Ground-state bootstrap of a double well coupled to three harmonic modes

On the whole of ℝ⁴, with ħ = 1, H = ½(p_x² + p_y² + p_z² + p_w²) + V and
  V = 0.25(x² − 1)² + (y − x²)² + (z − y)² + 0.5(w − x²)².
Bound the ground energy E₀ on both sides.

Bounds, including derived ones, are rounded outwards (lower ones down, upper ones up). Widths and growth factors come from the printed numbers, and keep two significant digits.

Expanded, V = 1.75x⁴ − 2x²y − x²w − 0.5x² + 2y² − 2yz + z² + 0.5w² + 0.25. The ground state is invariant under x → −x. The partial derivatives of V are
  V_x = 7x³ − 4xy − 2xw − x
  V_y = −2x² + 4y − 2z
  V_z = −2y + 2z
  V_w = −x² + w
Stationarity, ⟨[H, O]⟩ = 0, gives
  O = xp_x: ⟨p_x²⟩ = 7⟨x⁴⟩ − 4⟨x²y⟩ − 2⟨x²w⟩ − ⟨x²⟩
  O = yp_y: ⟨p_y²⟩ = −2⟨x²y⟩ + 4⟨y²⟩ − 2⟨yz⟩
  O = zp_z: ⟨p_z²⟩ = −2⟨yz⟩ + 2⟨z²⟩
  O = wp_w: ⟨p_w²⟩ = −⟨x²w⟩ + ⟨w²⟩
  O = p_y: −2⟨x²⟩ + 4⟨y⟩ − 2⟨z⟩ = 0
  O = p_z: −2⟨y⟩ + 2⟨z⟩ = 0
So E₀ = ⟨ε⟩, with ε = 5.25x⁴ − 5x²y − 2.5x²w − x² + 4y² − 4yz + 2z² + w² + 0.25.

Every state has ⟨O†O⟩ ≥ 0, and the ground state also has ⟨O†[H, O]⟩ ≥ 0, as O cannot lower its energy. For O = ∂_x + W, with a polynomial W, these are ⟨P⟩ ≥ 0 and ⟨N⟩ ≥ 0, where
  P = xV_x + W² − W_x, N = ½V_xx − 2WV_x + 0.5|∇W|², and likewise in the other variables.

From below:
  O = ∂_x + 0.4x: P₁ = 7x⁴ − 4x²y − 2x²w − 0.84x² − 0.4
  O = ∂_y + 1.8y − 0.6z − 1.2x²: P₂ = 1.44x⁴ − 6.32x²y + 1.44x²z + 7.24y² − 4.16yz + 0.36z² − 1.8
  O = ∂_z − 0.6y + 1.2z − 0.6x²: P₃ = 0.36x⁴ + 0.72x²y − 1.44x²z + 0.36y² − 3.44yz + 3.44z² − 1.2
  O = ∂_w + 0.9w − x²: P₄ = x⁴ − 2.8x²w + 1.81w² − 0.9
  ε − 0.5P₁ − 0.5P₂ − 0.5P₃ − 0.5P₄ = 0.35x⁴ − 0.2x²y − 0.1x²w − 0.58x² + 0.2y² − 0.2yz + 0.1z² + 0.095w² + 2.4
This equals 2 + vᵀGv, where the positive pivots of G's Gaussian elimination show that it is a sum of squares:
  v = (w, z, y, x², 1), G = [0.095, 0, 0, −0.05, 0; 0, 0.1, −0.1, 0, 0; 0, −0.1, 0.2, −0.1, 0; −0.05, 0, −0.1, 0.35, −0.29; 0, 0, 0, −0.29, 0.4], pivots ≈ 0.095, 0.10, 0.10, 0.22, 0.024
Hence E₀ ≥ 2.

From above:
  O = ∂_x + 5.93x: N₅ = −83.02x⁴ + 47.44x²y + 23.72x²w + 22.36x² − 2y − w + 17.08245
  O = ∂_y + 1.98y − 0.196z + 0.19w + 0.002x²: N₆ = 0.008x⁴ + 7.904x²y − 0.776x²z + 0.76x²w + 0.000008x² − 15.84y² + 9.488yz − 1.52yw − 0.784z² + 0.76zw + 3.997458
  O = ∂_z − 0.196y + 1.39z − 0.009w + 0.04x²: N₇ = 0.16x²y − 0.16x²z + 0.0032x² − 0.784y² + 6.344yz − 0.036yw − 5.56z² + 0.036zw + 1.9852985
  O = ∂_w + 0.19y − 0.009z + 0.976w + 0.032x²: N₈ = 0.064x⁴ + 0.38x²y − 0.018x²z + 1.888x²w + 0.002048x² − 0.38yw + 0.018zw − 1.952w² + 0.9943785
  −ε − 0.0724N₅ − 0.341N₆ − 0.453N₇ − 0.584N₈ − 0.315V_y + 0.131V_z − 0.393V_w = 0.720544x⁴ − 1.42432x²y + 0.347608x²z − 0.57908x²w + 0.40148764x² + 1.756592y² − 2.10924yz + 0.756548yw + 0.786024z² − 0.28598zw + 0.139968w² − 1.3772y + 0.892z − 0.3206w − 4.3299598225
This equals −4.75 + vᵀGv:
  v = (w, z, y, x², 1), G = [0.139968, −0.14299, 0.378274, −0.28954, −0.1603; −0.14299, 0.786024, −1.05462, 0.173804, 0.446; 0.378274, −1.05462, 1.756592, −0.71216, −0.6886; −0.28954, 0.173804, −0.71216, 0.720544, 0.20074382; −0.1603, 0.446, −0.6886, 0.20074382, 0.4200401775], pivots ≈ 0.14, 0.64, 0.037, 0.0095, 0.043
Hence E₀ ≤ 4.75.

Give weight 1 to x and weight 2 to y, z, w and each momentum. Both conditions, for all O up to a total weight, and stationarity, for products of two such O, form a semidefinite program in the moments. Its least and greatest ⟨H⟩ bound E₀, and its duals are checked exactly. The width between the bounds is relative to the zero-point energy, E₀ − min V ≈ 2.83.

constraints | free moments | lower | upper | width | seconds
⟨V⟩ with position moments only | 14 | 0 | none | — | 0.01
weight 2, without ⟨O†[H, O]⟩ ≥ 0 | 8 | 2.19 | none | — | 0.02
weight 2 (10 operators) | 8 | 2.19 | 3.92 | 0.61 | 0.04
weight 3 (18 operators) | 24 | 2.8190 | 2.94 | 0.043 | 0.08
weight 4 (54 operators) | 62 | 2.827622 | 2.82785 | 8.1×10⁻⁵ | 1
weight 5 (90 operators) | 172 | 2.8277152 | 2.82771725 | 7.2×10⁻⁷ | 13

Trial states give E₀ ≤ 3.02 (Hartree product) and E₀ ≤ 2.8277212 (20 oscillator states a variable). The bootstrap's upper bound passes the first at weight 3.

With constraints left out at weight 4, each bound's distance from the opposite end of the best interval, [2.8277152, 2.82771725], grows by the factor in brackets:

restriction | lower | upper
no O above weight 2 mixes variables | 2.784 (×460) | 3.01 (×1400)
⟨O†[H, O]⟩ ≥ 0 only to weight 3, stationarity kept | 2.8248 (×31) | 2.94 (×830)
no O of weight 4 acts on y | 2.82747 (×2.6) | 2.8320 (×32)
no O of weight 4 acts on z | 2.82753 (×2.0) | 2.8302 (×18)
no O of weight 4 acts on w | 2.82746 (×2.7) | 2.8308 (×23)

The same constraints bound other means. The further columns are uncertified.

mean of | certified at weight 4 | a loose optimum at weight 2, without ⟨O†[H, O]⟩ ≥ 0 | Hartree product state
y | [0.36275, 0.36298] | 1.18 | 0.32
z | [0.36275, 0.36298] | 1.18 | 0.32
w | [0.36275, 0.36298] | 1.18 | 0.32
x² | [0.36275, 0.36298] | 1.18 | 0.32
y² | [0.48340, 0.48357] | 1.71 | 0.35
z² | [0.63208, 0.63225] | 1.87 | 0.45
w² | [0.66424, 0.66441] | 1.89 | 0.60
x²y² | [0.23376, 0.23404] | not fixed | 0.11
zw | [0.16044, 0.16062] | 1.39 | 0.10

O = x + 0.55xy + 0.34xz + 0.47xw − 0.21x³ has zero mean, ⟨O[H, O]⟩ ≤ 1.1028 and ⟨O²⟩ ≥ 0.9408, so E₁ − E₀ ≤ 1.173 (diagonalization gives 0.761). The variance of w is at least 0.532, so the dipole sum rule makes its polarizability at least 4 × 0.532² ≥ 1.132. The harmonic approximation min V + ½Σω, with min V ≈ 0 and ω ≈ 0.36, 0.95, 2.07, 3.96, gives 3.67, which is provably too high.